Spin conditions in density-matrix bounds: MgAs, (5e, 7o)

The bond length is set to 2.66 Å. H is the Coulomb Hamiltonian of 5 electrons in the 7 natural orbitals of a CASSCF/cc-pVTZ solution, averaged equally over ⁴A₂ and ²A₂, with 20 inner orbitals (11 a₁, 1 a₂, 4 b₁, 4 b₂) kept full. This finite model is defined by its integrals in double precision, and its lower bounds say nothing about the continuum.

Orbitals (C2v labels; main atomic weights; outer means beyond the valence shells):
1 (a₁): σ on As; As 4p 52%, As 4s 38%
2 (a₁): σ*; Mg 3s 64%, Mg 3p 22%
3 (b₁), 4 (b₂): As 4pπ
5 (a₁): outer As dσ
6 (b₁), 7 (b₂): outer As dπ

The determinant Φ with occupations |2111000⟩ and unpaired spins up lies at −2433.8511 hartree. E is H's lowest quartet eigenvalue, in millihartree (mEh) from there, and −E will be called the correlation energy. How much does each way of imposing the spin tighten the lower bound, and can the bounds order the quartet and the doublet of this H?

Energy bounds are rounded outwards (lower ones down, upper ones up). The gaps and percentages that follow come from the printed numbers, and are rounded up where marked ≤.

⟨H⟩ is linear in the one- and two-electron density matrices (the moments), so its minimum under conditions that every state obeys is a lower bound, here certified in interval arithmetic. The minimizing moments are called the optimum. With annihilators a, occupations n = a†a and their total N, ⟨B†B⟩ ≥ 0 for any linear combination B of monomials aa (D), a†a† (Q) or a†a (G). For aaa (T1) or a†aa (T2), the three-electron terms cancel in ⟨B†B + BB†⟩ ≥ 0. T2′ is ⟨B†B + CC†⟩ ≥ 0, where C is of type a†aa and B adds single annihilators to it.

Full CI (64 ⁴A₂ functions) gives a state Ψ with the leading weights |2111000⟩ 0.973, |0111200⟩ 0.0042, |1111100⟩ 0.0027, |1101110⟩ 0.0026, |1110101⟩ 0.0026, |0121010⟩ 0.0025 and occupations 1.959, 1.001, 0.998, 0.998, 0.018, 0.012, 0.012. Ψ proves E ≤ −28.816 and is numerically exact, so a lower bound's gap to that is its own slack. The lowest doublet (²A₂, led by |2111000⟩ 0.972, |1111100⟩ 0.0053) is at most −22.036 and the lowest sextet (⁶A₂, led by |1111100⟩ 0.993, |1101110⟩ 0.0031) is at most 390.1.

With only ⟨X(N − 5)⟩ = 0, for X = 1 or a†a, every spin is admitted. ⟨X(S_z − 3/2)⟩ = 0 admits every S ≥ 3/2. ⟨S²⟩ = 15/4 on spin-averaged moments admits mixtures, such as 5/8 doublet and 3/8 sextet (5/8×3/4 + 3/8×35/4 = 15/4). Those trial states give 5/8×(−22.036) + 3/8×390.1 ≈ 132.5, which is above E, so this mixture does no harm. One can also fix ⟨S²⟩ together with any S_z of the quartet. In the top component, S_z = 3/2, which is Ψ's and has 4 ↑ and 1 ↓ electrons, ⟨S₋S₊⟩ = 15/4 − 3/2×5/2 = 0, so ⟨XS₊⟩ = 0 as well.

Lower bounds on E, with gaps over the correlation energy (– was not run):
imposed | moments | DQG | DQG+T1 | DQG+T1+T2′ | seconds | ⟨S²⟩ at DQG
no spin | 209 | −37.18 (29%) | −34.28 (19%) | −29.142 (1.1%) | 0.1/0.2/1 | 3.51
S², averaged | 209 | −36.06 (25%) | −33.36 (16%) | −29.130 (1.1%) | 0.2/0.2/0.9 | 3.75
S_z = 3/2 alone | 503 | −29.250 (1.5%) | −28.946 (0.45%) | – | 0.3/0.8 | 3.75
S², S_z = 1/2 | 503 | −34.98 (21%) | −32.36 (12%) | – | 0.4/0.7 | 3.75
S², S_z = 3/2, S₊ | 503 | −29.239 (1.5%) | −28.942 (0.44%) | −28.817 (≤ 0.0035%) | 0.4/0.8/5.3 | 3.75

The top component closes 94% of the averaged DQG gap.

Even in the top component, the DQG optimum violates T1, for example on orbitals 1 [σ on As], 3 [As 4pπ], 5 [outer As dσ] and 6 [outer As dπ]. Take B₁ = a₆↑a₅↑a₃↓ and B₂ = a₆↑a₃↑a₁↓ (braces are anticommutators).
rounded mean of | Ψ | DQG
{B₁†, B₁} = n₃↓n₅↑n₆↑ + (1−n₃↓)(1−n₅↑)(1−n₆↑) = 1 − n₃↓ − n₅↑ − n₆↑ + n₃↓n₅↑ + n₃↓n₆↑ + n₅↑n₆↑ | 0.9806 | 0.9802
{B₂†, B₂} = n₁↓n₃↑n₆↑ + (1−n₁↓)(1−n₃↑)(1−n₆↑) | 0.0008 | 0.0006
{B₁†, B₂} = [n₆↑ + (1−n₆↑)]a†₃↓a†₅↑a₃↑a₁↓ = a†₃↓a†₅↑a₃↑a₁↓ | −0.0269 | −0.0304
In the last column the cross term's size exceeds the Cauchy–Schwarz limit √(0.9802×0.0006) = 0.0243. For B = B₁ + 24B₂, ⟨B†B + BB†⟩ = 0.9802 + 576×0.0006 − 48×0.0304 = −0.1334, against 0.1502 in Ψ. Alone, this 2×2 block gives E ≥ −29.217, closing 5.2% of the gap.

There too, the DQG optimum violates T2, for example on orbitals 1 [σ on As], 3 [As 4pπ], 5 [outer As dσ] and 6 [outer As dπ]. Take B₁ = a†₁↓a₆↑a₅↑, B₂ = a†₃↓a₆↑a₃↑ and B₃ = a†₆↓a₆↑a₃↑.
rounded mean of | Ψ | DQG
{B₁†, B₁} = (1−n₁↓)n₅↑n₆↑ + n₁↓(1−n₅↑)(1−n₆↑) = n₁↓ − n₁↓n₅↑ − n₁↓n₆↑ + n₅↑n₆↑ | 0.97294 | 0.97199
{B₂†, B₂} = n₃↑(1−n₃↓)n₆↑ + (1−n₃↑)n₃↓(1−n₆↑) | 0.00337 | 0.00316
{B₃†, B₃} = n₃↑n₆↑(1−n₆↓) + (1−n₃↑)(1−n₆↑)n₆↓ | 0.00280 | 0.00240
{B₁†, B₂} = −[n₆↑ + (1−n₆↑)]a†₃↓a†₅↑a₃↑a₁↓ = −a†₃↓a†₅↑a₃↑a₁↓ | 0.02691 | 0.03040
{B₁†, B₃} = [n₆↑ + (1−n₆↑)]a†₅↑a†₆↓a₃↑a₁↓ = a†₅↑a†₆↓a₃↑a₁↓ | 0.00254 | 0.00205
{B₂†, B₃} = −[n₃↑n₆↑ − (1−n₃↑)(1−n₆↑)]a†₆↓a₃↓ = (1 − n₃↑ − n₆↑)a†₆↓a₃↓ | −0.00263 | −0.00261
For B = B₁ − 20B₂ − 19B₃, the last column gives ⟨B†B + BB†⟩ = 0.97199 + 400×0.00316 + 361×0.00240 − 40×0.03040 − 38×0.00205 − 760×0.00261 = −0.17511, against 0.16002 in Ψ. Alone, this 3×3 block gives E ≥ −29.212, closing 6.4% of the gap.

With averaged moments, the DQG optimum violates T1, for example on orbitals 3 [As 4pπ] and 6 [outer As dπ]. For B = a₆↑a₃↓a₃↑, {B†, B} = n₃↑n₃↓n₆↑ + (1−n₃↑)(1−n₃↓)(1−n₆↑) = 1 − n₃↑ − n₃↓ − n₆↑ + n₃↑n₃↓ + n₃↑n₆↑ + n₃↓n₆↑ has the mean 0.004 in the averaged Ψ, but −0.003 in that optimum.

The doublet is bounded with averaged moments and ⟨S²⟩ = 3/4. With the top component's bounds and the two trial energies, that encloses its height above the quartet.
conditions | doublet ≥ | at least | at most
DQG | −30.66 | −30.66 − (−28.816) = −1.844 | −22.036 − (−29.239) = 7.203
DQG+T1 | −28.47 | −28.47 − (−28.816) = 0.346 | −22.036 − (−28.942) = 6.906
DQG+T1+T2′ | −22.481 | −22.481 − (−28.816) = 6.335 | −22.036 − (−28.817) = 6.781
DQG+T1 proves that the quartet is the lower of the two in these orbitals, and the last rung pins the splitting to a width of 0.446, or 6.6% of the trial energies' difference.